Exactly solvable pieces for the SU(3) Heisenberg model on the ruby lattice with centred triangles, J = (1, 1, 1)

SU(3) spins, each with three colours, sit on the infinite ruby lattice with centred triangles. Its 2D cell has eight sites (A1 to A6, B1, B2), and A6(0,1) is A6 shifted by (0,1) cells. Each cell's 18 bonds form three symmetry classes:
class 1, J₁ = 1: A1–A2, A1–A5, A2–A5, A3–A4, A3–A6, A4–A6 (making triangles)
class 2, J₂ = 1: A1–A3, A1–A6(0,1), A2–A3(1,0), A2–A4(0,1), A4–A5, A5–A6(1,0) (making hexagons)
class 3, J₃ = 1: A1–B2, A2–B2, A3–B1, A4–B1, A5–B2, A6–B1 (spokes, making three-arm stars)
H = Σ J Pᵢⱼ counts each bond once, and Pᵢⱼ swaps two sites' colours. Bound the ground-state energy per site, e.

Decimal bounds are rounded outwards (lower ones down, upper ones up). Gaps and percentages come from the printed numbers.

Let pₖ be the mean of ⟨P⟩ over class k. The classes have 3/4, 3/4 and 3/4 bonds per site, so e = (3/4)p₁ + (3/4)p₂ + (3/4)p₃. An operator inequality on a small piece, averaged over its symmetry copies, constrains p₁, p₂ and p₃ in any state. Minimizing e under such constraints gives a lower bound. A piece's sites are numbered as listed. The sum C of all swaps within a set equals Σ (column − row) over the boxes of its Young diagram, which has at most three rows, and subsets' diagrams combine by the Littlewood–Richardson rule. Diagrams are given by row lengths, in the order of the C terms.

Single bonds allow −1 ≤ p₁, p₂, p₃ ≤ 1, so e ≥ −9/4, with the optimum p = (−1, −1, −1).

Stars.
(a) On the three-arm star {B1, A3, A4, A6}, P₁₂+P₁₃+P₁₄ = C(1…4) − C(2…4) has minimum −2, at [2,1,1] [2,1] (C = −2, 0), and next −1, at [3,1] [3] (C = 2, 3). Its three bonds of class 3 give 3p₃ ≥ −2, which the last optimum's −3 violates.
(b) On the five-arm star {A1, A2, A3, A5, B2, A6(0,1)}, P₁₂+P₁₃+P₁₄+P₁₅+P₁₆ = C(1…6) − C(2…6) has minimum −2, at [3,2,1] [3,2] (C = 0, 2) and [4,1,1] [4,1] (C = 3, 5), and next −1, for example at [2³] [2,2,1] (C = −3, −2). Its bonds 1–2, 1–4 (class 1), 1–3, 1–6 (class 2) and 1–5 (class 3) give 2p₁ + 2p₂ + p₃ ≥ −2, which the last optimum's −5 violates.
By (a) and (b), e = (1/8)(3p₃) + (3/8)(2p₁ + 2p₂ + p₃) ≥ −1/4 − 3/4 = −1, now at p = (0, −2/3, −2/3).

Simplices gain nothing, as p = (0, −2/3, −2/3) still satisfies all 3 inequalities kept for these pieces, which aren't listed here.

Complete multipartite pieces gain nothing, as p = (0, −2/3, −2/3) still satisfies both inequalities kept for these pieces: 2p₁ + 2p₃ ≥ −2, from equal weights on the square {A1, A2, A5, B2} (opposite corners first); and 2p₁ + 2p₂ ≥ −2, from equal weights on the square {A1, A4, A3, A5} (opposite corners first).

Pieces with weighted inner bonds.
(c) On the tetrahedron {B1, A3, A4, A6}, 3(P₁₂+P₁₃+P₁₄) − (P₂₃+P₂₄+P₃₄) = 3C(1…4) − 4C(2…4) has minimum −6, at [2,1,1] [2,1] (C = −2, 0) and [3,1] [3] (C = 2, 3), and next 0, at [2,2] [2,1] (C = 0, 0). Its bonds 2–3, 2–4, 3–4 (class 1) and 1–2, 1–3, 1–4 (class 3), counted with their weights, give −3p₁ + 9p₃ ≥ −6, which the last optimum's −6 just meets.
(d) On the 6-site piece {A1, A3, A6(0,1), A2, A5, B2}, 3(P₁₂+P₁₃+P₁₄+P₁₅+P₁₆) + P₄₅+P₄₆+P₅₆ = 3C(1…6) − 3C(2…6) + C(4…6) has minimum −6, at [2³] [2,2,1] [1³] (C = −3, −2, −3), [3,2,1] [3,2] [2,1] (C = 0, 2, 0) and [4,1,1] [4,1] [2,1] (C = 3, 5, 0), and next −3. Its bonds 1–4, 1–5, 4–5 (class 1), 1–2, 1–3 (class 2) and 1–6, 4–6, 5–6 (class 3), counted with their weights, give 7p₁ + 6p₂ + 5p₃ ≥ −6, which the last optimum's −22/3 violates.
The new optimum also rests on a piece of an earlier kind.
(e) The three-arm star {A1, A3, B2, A6(0,1)} has the levels of (a). Its bonds 1–2, 1–4 (class 2) and 1–3 (class 3) give 2p₂ + p₃ ≥ −2, which the last optimum's −2 just meets.
By (e), (c) and (d), e = (3/92)(2p₂ + p₃) + (3/184)(−3p₁ + 9p₃) + (21/184)(7p₁ + 6p₂ + 5p₃) ≥ −3/46 − 9/92 − 63/92 = −39/46, now at p = (4/23, −16/23, −14/23).

Trial states give upper bounds.
A group of n sites, antisymmetrized in n colours, has P = −1 inside. Between groups of n and m sites with s colours in common, ⟨P⟩ = s/(nm).
Colour {A1, A3} with 1,2, {A2, B2} with 2,3, {A4, A5} with 1,3 and {A6, B1} with 2,3, and repeat in every cell. Then p₁ = 1/4, p₂ = (2 × (−1) + 4 × 1/4)/6 = −1/6 and p₃ = (2 × (−1) + 4 × 1/4)/6 = −1/6, so e ≤ −1/16 = −0.0625.
Colour {A1, A3} with 1,2, {A2, A5, B2} with 1,2,3 and {A4, A6, B1} with 1,2,3, and repeat in every cell. Then p₁ = (2 × (−1) + 4 × 1/3)/6 = −1/9, p₂ = (−1 + 5 × 1/3)/6 = 1/9 and p₃ = (4 × (−1) + 2 × 1/3)/6 = −5/9, so e ≤ −5/12 < −0.4166.
Random colours have e = 3/4, and the second state gains 7/6 on that.

Each row keeps the pieces above it, except in the last column. Gaps run from the exact fractions above to the −5/12 of the second state, relative to that gain.
pieces added | inequalities kept for these pieces (the strongest for each left side) | e ≥ | gap | e ≥ from these and single bonds
single bonds | 6 | −2.2500 | 157% | −2.2500
stars | 14 | −1.0000 | 50% | −1.0000
simplices | 3 | −1.0000 | 50% | −1.2500
complete multipartite pieces | 2 | −1.0000 | 50% | −1.5000
pieces with weighted inner bonds | 36 | −0.8479 | 37% | −0.8654
The last column also rests on:
  3p₁ + 3p₃ ≥ −2, from equal weights on the tetrahedron {A1, A2, A5, B2}
  for simplices, e = (3/4)p₂ + (1/4)(3p₁ + 3p₃) ≥ −3/4 − 1/2 = −5/4
  for complete multipartite pieces, e = (3/4)p₂ + (3/8)(2p₁ + 2p₃) ≥ −3/4 − 3/4 = −3/2
  for pieces with weighted inner bonds, e = (3/52)p₂ + (1/52)(−3p₁ + 9p₃) + (3/26)(7p₁ + 6p₂ + 5p₃) ≥ −3/52 − 3/26 − 9/13 = −45/52
Of the inequalities kept in all rows together, 47 aren't printed above, as no bound in the table needs them.

So −0.8479 ≤ e ≤ −0.4166. The second state leaves slack 5/3 in (e), 4/3 in (c) and 28/9 in (d). Multiplied by 3/92, 3/184 and 21/184, that is 13%, 5% and 82% of the gap of 119/276. With e ≤ −5/12, single bonds and the lettered inequalities force p₁ ≤ 0.667; −0.667 ≤ p₃ ≤ 0.889.

With unweighted pieces alone, the bound depends on the number of colours as follows:
colours | inequalities that decide | e ≥
2 | p₁ + 2p₂ + p₃ ≥ −1 (four-arm star); 2p₁ + 2p₂ + p₃ ≥ −1 (five-arm star); p₁ + 2p₃ ≥ 0 (triangle) | −3/8
3 | 3p₃ ≥ −2 (three-arm star); 2p₁ + 2p₂ + p₃ ≥ −2 (five-arm star) | −1
4 | p₃ ≥ −1 (bond); 2p₁ + 2p₂ + p₃ ≥ −3 (five-arm star) | −3/2
5 | p₃ ≥ −1 (bond); 2p₁ + 2p₂ + p₃ ≥ −4 (five-arm star) | −15/8
6 or 8 | p₁ ≥ −1 (bond); p₂ ≥ −1 (bond); p₃ ≥ −1 (bond) | −9/4